Ground state of a quantum graph with one independent loop and five Dirichlet ends

The wires are AD, DH, EG, FO of length 1; AB, AC, CE, EF, EH, CO, DO, FO, HO of length 2. On each, the Hamiltonian is −d²/dx². At an end marked O, ψ = 0. At the vertices A to H, ψ is continuous and its outgoing slopes add up to zero. Bound the lowest level λ₁.

Bounds are rounded outwards (lower ones down, upper ones up), and the tabulated energies are rounded up. Gaps come from the printed bounds.

The total length is 22, and cutting AB or EG would isolate a part from O, so rearrangement onto an interval with one free end gives λ₁ ≥ π²/1936 ≥ 0.00509.

The torsion function w solves −w″ = 1. Its vertex values, named after the vertices, obey Σ(own − neighbour's)/ℓ = Σℓ/2, summed over a vertex's wires, of lengths ℓ:

4A − B − C − 2D = 5
−A + B = 2
−A + 3C − E = 6
−2A + 5D − 2H = 4
−C + 5E − F − 2G − H = 7
−E + 4F = 5
−2E + 2G = 1
−2D − E + 4H = 5

So (A, B, C, D, E, F, G, H) = (805, 957, 655, 614, 704, 271, 742, 578)/76.

wire | ℓ | w, with x from the first end | maximum | ∫w | ∫w²
AB | 2 | 805/76 + 2x − x²/2 | 12.592 at B | 23.851 | 285.14
AC | 2 | 805/76 + x/76 − x²/2 | 10.59 at x = 1/76 | 19.877 | 198.25
AD | 1 | 805/76 − 153x/76 − x²/2 | 10.59 at A | 9.419 | 89.24
CE | 2 | 655/76 + 201x/152 − x²/2 | 9.493 at x = 201/152 | 18.548 | 172.13
DH | 1 | 307/38 + x/38 − x²/2 | 8.079 at x = 1/38 | 7.925 | 62.83
EF | 2 | 176/19 − 281x/152 − x²/2 | 176/19 at E | 13.496 | 96.52
EG | 1 | 176/19 + x − x²/2 | 371/38 at G | 9.596 | 92.11
EH | 2 | 176/19 + 13x/76 − x²/2 | 9.278 at x = 13/76 | 17.535 | 154.24
CO | 2 | 655/76 − 503x/152 − x²/2 | 8.618 at C | 9.285 | 55.53
DO | 2 | 307/38 − 231x/76 − x²/2 | 307/38 at D | 8.746 | 49.17
FO | 2 | 271/76 − 119x/152 − x²/2 | 3.566 at F | 4.232 | 11.12
FO | 1 | 271/76 − 233x/76 − x²/2 | 3.566 at F | 1.866 | 4.54
HO | 2 | 289/38 − 213x/76 − x²/2 | 289/38 at H | 8.272 | 43.90

For a positive function, the least value of −w″/w is a lower bound (Barta), so λ₁ ≥ 1/max w ≥ 0.07941. As a trial state, w gives λ₁ ≤ ∫w/∫w² ≈ 152.65/1314.7, at most 0.1162.

Grounding one more vertex (ψ = 0 there) gives a lowest level of at most λ₂. The new torsion function peaks at 6.827 for A, 385/46 for B, 7.779 for C, 235/34 for D, 187/20 for E, 12.01 for F, 10.84 for G and 8.674 for H. With A grounded it has B = 2, C = 415/101, D = 244/101, E = 639/101, F = 286/101, G = 1379/202, H = 408/101 and peaks at G, so Barta gives λ₂ ≥ 0.146.

With more digits, the energy of w is 152.649/1314.73 ≈ 0.116107, and its variance is 22/1314.73 − 0.116107² ≈ 0.003253. Temple's bound is 0.116107 − 0.003253/(0.146 − 0.116107), so λ₁ ≥ 0.0072, no better than Barta's 0.07941. Each further step solves −v″ = w and replaces w by v. The table gives its energy and variance, and Temple's bound both with λ₂ ≥ 0.146 and with λ₂ ≥ 0.293, which an exact count of levels proves.

step | upper | variance | lower, with 0.146 | with 0.293 | smaller gap/upper | time so far
1 | 0.11611 | 0.003253 | 0.0072 | 0.0977 | 16% | <1 ms
2 | 0.113163 | 5.65×10⁻⁵ | 0.11144 | 0.11284 | 0.29% | 2 ms
3 | 0.1129573 | 6.087×10⁻⁶ | 0.112773 | 0.112923 | 0.030% | 4 ms
4 | 0.1129294 | 8.7×10⁻⁷ | 0.1129030 | 0.1129245 | 0.0043% | 6 ms